Replacing the long-range repulsion in a C₁₂H₁₀ non-Kekulé diradical with two squares by a short-range lower bound

The molecule is C₁₂H₁₀, with the SMILES [CH2]C(=C)C1=C2C=C(C=C)C2=C1[CH2]. Its 12 carbons, numbered in that order, have one π orbital each, and the 13 bonds are 1–2–3, 4–5–6–7–8–9, 10–11–12, 2–4, 4–11, 5–10 and 7–10. The Hamiltonian is H = −t Σ hᵢⱼ + U Σ nᵢ↑nᵢ↓ + Σ Vᵢⱼ(nᵢ − 1)(nⱼ − 1), where hᵢⱼ = Σσ (c†ᵢσ cⱼσ + h.c.) hops along a bond. Here t = 2.4 eV and U = 11.26 eV. The geometry is idealized as flat, with bonds of 1.4 Å, regular rings, radial bonds from the rings and 120° angles in the chains; 1–2–4–5 and 10–7–8–9 are trans. The last sum has each pair of atoms once. At r Å apart, Vᵢⱼ is Ohno's form U/√(1 + (Ur/14.4)²) rounded to 0.01 eV, which at the shortest distances gives 7.59 eV at 1.40 Å, 6.11 eV at 1.98 Å and 5.25 eV at 2.425 Å.

E₀ is the lowest energy of this finite Pariser–Parr–Pople model with 12 π electrons. How much of the repulsion can a short-range model keep, while staying below it as an operator?

Bounds are rounded outwards (lower ones down, upper ones up), and the uniform repulsion W is rounded down. Errors come from the printed numbers.

Up to one-body terms the repulsion is ½Σᵢⱼ Vᵢⱼnᵢnⱼ, with Vᵢᵢ = U. Some of its rows are:
atom 1: 11.26, 7.59, 5.25, 5.25, 3.60, 2.70, 2.54, 2.07, 1.79, 3.24, 4.30, 4.06
atom 2: 7.59, 11.26, 7.59, 7.59, 4.99, 3.49, 3.09, 2.40, 2.07, 3.98, 4.99, 3.98
atom 3: 5.25, 7.59, 11.26, 5.25, 4.30, 3.31, 2.75, 2.18, 1.96, 3.24, 3.60, 2.93
atom 4: 5.25, 7.59, 5.25, 11.26, 7.59, 4.68, 4.26, 3.09, 2.54, 6.11, 7.59, 4.99
atom 5: 3.60, 4.99, 4.30, 7.59, 11.26, 7.59, 6.11, 3.98, 3.24, 7.59, 6.11, 3.98
atom 6: 2.70, 3.49, 3.31, 4.68, 7.59, 11.26, 7.59, 4.99, 4.30, 6.11, 4.26, 3.09

Put xᵢ = nᵢ − 1, so that Σxᵢ = 0; all eigenvalues below are on such neutral vectors. If V − W is positive semidefinite on them, dropping ½x·(V − W)x can only lower the energy. This is Onsager's argument, and it leaves the repulsion W and a one-body potential. The simpler model's ground state, tried in the full H, also gives an upper bound. A uniform on-site W can be as large as V's least eigenvalue, 1.556 eV, whose charge pattern is (0.06, −0.26, 0.07, 0.44, −0.41, 0.25, −0.34, 0.13, −0.06, 0.42, −0.41, 0.11). With W = 1.55 eV, the dropped term's mean in H's numerical ground state is spread over V's eigenvectors as follows.

eigenvalue v | ⟨x²⟩ along it | ½(v − 1.55)⟨x²⟩
1.556 | 0.6788 | 0.002
2.045 | 0.5585 | 0.138
2.556 | 0.5627 | 0.283
2.907 | 0.5035 | 0.342
3.764 | 0.4656 | 0.515
5.147 | 0.3292 | 0.592
5.658 | 0.2582 | 0.530
6.088 | 0.2614 | 0.593
10.465 | 0.1484 | 0.661
13.075 | 0.0800 | 0.461
20.230 | 0.0625 | 0.584

A small semidefinite program then chooses, for each of three ranges, a W that is positive semidefinite on neutral vectors and makes that mean nearly least, and V − W ⪰ 0 is checked exactly after rounding. The longest-ranged W is not shown. The table has each entry where some W isn't 0.

atom or pair | V | W on-site | W up to one bond
1 | 11.26 | 5.31 | 4.82
2 | 11.26 | 0.32 | 4.46
3 | 11.26 | 5.88 | 6.04
4 | 11.26 | 2.46 | 3.92
5 | 11.26 | 0.23 | 3.36
6 | 11.26 | 3.32 | 5.43
7 | 11.26 | 0.10 | 3.57
8 | 11.26 | 2.50 | 5.26
9 | 11.26 | 3.49 | 5.90
10 | 11.26 | 2.60 | 2.93
11 | 11.26 | 0.36 | 4.13
12 | 11.26 | 4.87 | 6.41
1–2 | 7.59 | 0 | 1.36
2–3 | 7.59 | 0 | 1.82
2–4 | 7.59 | 0 | 1.36
4–5 | 7.59 | 0 | 0.87
4–11 | 7.59 | 0 | 1.04
5–6 | 7.59 | 0 | 1.56
5–10 | 7.59 | 0 | 0.44
6–7 | 7.59 | 0 | 1.22
7–8 | 7.59 | 0 | 1.42
7–10 | 7.59 | 0 | 0.71
8–9 | 7.59 | 0 | 2.21
10–11 | 7.59 | 0 | 1.04
11–12 | 7.59 | 0 | 2.15

Each interacting model's energy is certified by Barta's inequality in Lieb's cone of spin-reflection-positive states, in about 17 s. The best determinant found, with Sᶻ = 1, gives −23.120 eV, which is 1.346 eV above the last row's upper bound. Errors are measured from that bound, as shares of this correlation energy.

W | largest eigenvalue of V − W | dropped term's mean in H's state | Σ⟨nᵢ↑nᵢ↓⟩ in the simpler model | E₀ ≥ | E₀ ≤ | lower bound's error
none (Hartree) | 20.23 | 7.731 | degenerate | −34.279 | – | 729%
uniform on-site | 18.68 | 4.701 | 2.48 | −30.192 | −23.054 | 425%
on-site | 17.70 | 3.332 | 2.26 | −28.462 | −23.545 | 297%
up to one bond | 12.78 | 1.481 | 2.12 | −26.126 | −24.242 | 123%
up to two bonds | 8.04 | 0.773 | 2.04 | −25.293 | −24.404 | 61%
all of V | 0.00 | 0.000 | 1.95 | −24.467 | −24.466 | –

Cutting V off in the fluctuations x, while keeping the one-body potential, isn't safe. Taking U alone or U and the bonds' Vᵢⱼ as W leaves least eigenvalues of −9.70 and −10.55 eV in V − W, and gives energies of about −14.535 and −37.791 eV, the first of which is above E₀.